The Neumann gap of a polyomino of 23 squares

· · A · · · ·
· B C D E · ·
· F G H I J K
· L M N O P ·
Q R S T U · ·
· · V W · · ·

With ∂ψ/∂n = 0 on the boundary of these 23 unit squares, the continuum −∇² has λ₁ = 0. Bound λ₂. Where does the comparison with a graph lose?

Bounds are rounded outwards (lower ones down, upper ones up). Widths come from the printed bounds.

Let m be the mean of ψ on a square. Over adjacent pairs, Σ(m − m′)² ≤ ∫|∇ψ|², and the variance within the squares is at most ∫|∇ψ|²/π². Adding the variances between and within them gives 1/λ₂ ≤ 1/a + 1/π², where a is the gap of the squares' graph Laplacian.

Dropping BF, CG, EI, LM, MN, NO, OP, RS, ST, TU and VW leaves a tree. Join every pair of squares by its path. By Cauchy–Schwarz, 23/a is at most the largest total length of the paths through one link.

link | smaller side | sizes | each side's summed distances to it | total length
GH | FGLMQRSV | 8, 15 | 16, 31 | 8×15 + 15×16 + 8×31 = 608
HI | IJKOPU | 6, 17 | 8, 41 | 6×17 + 17×8 + 6×41 = 484
DH | ABCDE | 5, 18 | 6, 44 | 5×18 + 18×6 + 5×44 = 418
FG | FLQR | 4, 19 | 6, 52 | 4×19 + 19×6 + 4×52 = 398
FL | LQR | 3, 20 | 3, 71 | 3×20 + 20×3 + 3×71 = 333
CD | ABC | 3, 20 | 2, 63 | 3×20 + 20×2 + 3×63 = 289
GM | MSV | 3, 20 | 3, 56 | 3×20 + 20×3 + 3×56 = 288
IJ | JKP | 3, 20 | 2, 61 | 3×20 + 20×2 + 3×61 = 283
HN | NTW | 3, 20 | 3, 49 | 3×20 + 20×3 + 3×49 = 267
LR | QR | 2, 21 | 1, 91 | 2×21 + 21×1 + 2×91 = 245
MS | SV | 2, 21 | 1, 76 | 2×21 + 21×1 + 2×76 = 215
NT | TW | 2, 21 | 1, 69 | 2×21 + 21×1 + 2×69 = 201
IO | OU | 2, 21 | 1, 63 | 2×21 + 21×1 + 2×63 = 189
QR | Q | 1, 22 | 0, 112 | 22 + 112 = 134
SV | V | 1, 22 | 0, 97 | 22 + 97 = 119
TW | W | 1, 22 | 0, 90 | 22 + 90 = 112
AC | A | 1, 22 | 0, 84 | 22 + 84 = 106
BC | B | 1, 22 | 0, 84 | 22 + 84 = 106
OU | U | 1, 22 | 0, 84 | 22 + 84 = 106
JK | K | 1, 22 | 0, 82 | 22 + 82 = 104
JP | P | 1, 22 | 0, 82 | 22 + 82 = 104
DE | E | 1, 22 | 0, 67 | 22 + 67 = 89

So a ≥ 23/608 and λ₂ ≥ 0.0376. The full Laplacian has the diagonal (1, 2, 4, 3, 2, 3, 4, 4, 4, 3, 1, 3, 4, 4, 4, 2, 1, 3, 4, 4, 2, 2, 2). With 0.279 taken off it, the pivots are 0.721, 1.72, 1.75, 2.15, 1.26, 1.88, 1.82, 1.78, 1.35, 1.98, 0.216, 0.198, −49.9, 5.72, 3.89, 0.720, 0.721, 0.783, 1.68, 3.06, 0.820, 0.904, 0.039. Only M's is negative, so a > 0.279 and λ₂ ≥ 0.271. From above, try a bilinear ψ with these corner values:

  ·   ·  −1  −2   ·   ·   ·   ·
  ·  −5  −2   0   6   9   ·   ·
  ·  −5  −4   1   6  12  19  22
  ·  −8  −6  −1   5  12  17  22
−17 −13  −9  −4   2   8  14   ·
−17 −15 −10  −6  −2   3   ·   ·
  ·   ·  −8  −7  −6   ·   ·   ·

Summed from A to W, ∫|∇ψ|² = (12 + 34 + 84 + 184 + 144 + 52 + 174 + 196 + 256 + 226 + 106 + 154 + 204 + 270 + 328 + 256 + 64 + 136 + 136 + 208 + 304 + 48 + 84)/6 = 610, ∫ψ² = (60 + 592 + 96 + 472 + 2520 + 1216 + 312 + 370 + 2884 + 8212 + 14452 + 2992 + 1002 + 144 + 1804 + 5980 + 8680 + 5038 + 1960 + 328 + 424 + 2184 + 1032)/36 = 10459/6 and ∫ψ = 2. Without its mean, ψ gives λ₂ ≤ 0.350. On triangles of diameter h, Crouzeix–Raviart elements with Liu's correction, and conforming linear ones, give these lower and upper bounds:

h | edges | lower | upper | width/upper | time
1 | 151 | 0.296 | 0.347 | 15% | 10 ms
1/2 | 578 | 0.309 | 0.329 | 6.1% | 30 ms
1/4 | 2260 | 0.3151 | 0.3222 | 2.2% | 60 ms
1/8 | 8936 | 0.3171 | 0.3199 | 0.88% | 0.5 s (also bounding λ₃ to λ₆)

Test each step on an accurate normalized trial state, of energy 0.3185 (uncertified). Its Σ(m − m′)² is 0.276, which is 87% of that energy. Its means carry 97.5% of the norm, and their Rayleigh quotient on the graph is 0.283, against a ≈ 0.280. The largest jumps in m are 0.16 at IJ, 0.15 at OP, 0.15 at NO and 0.14 at HI.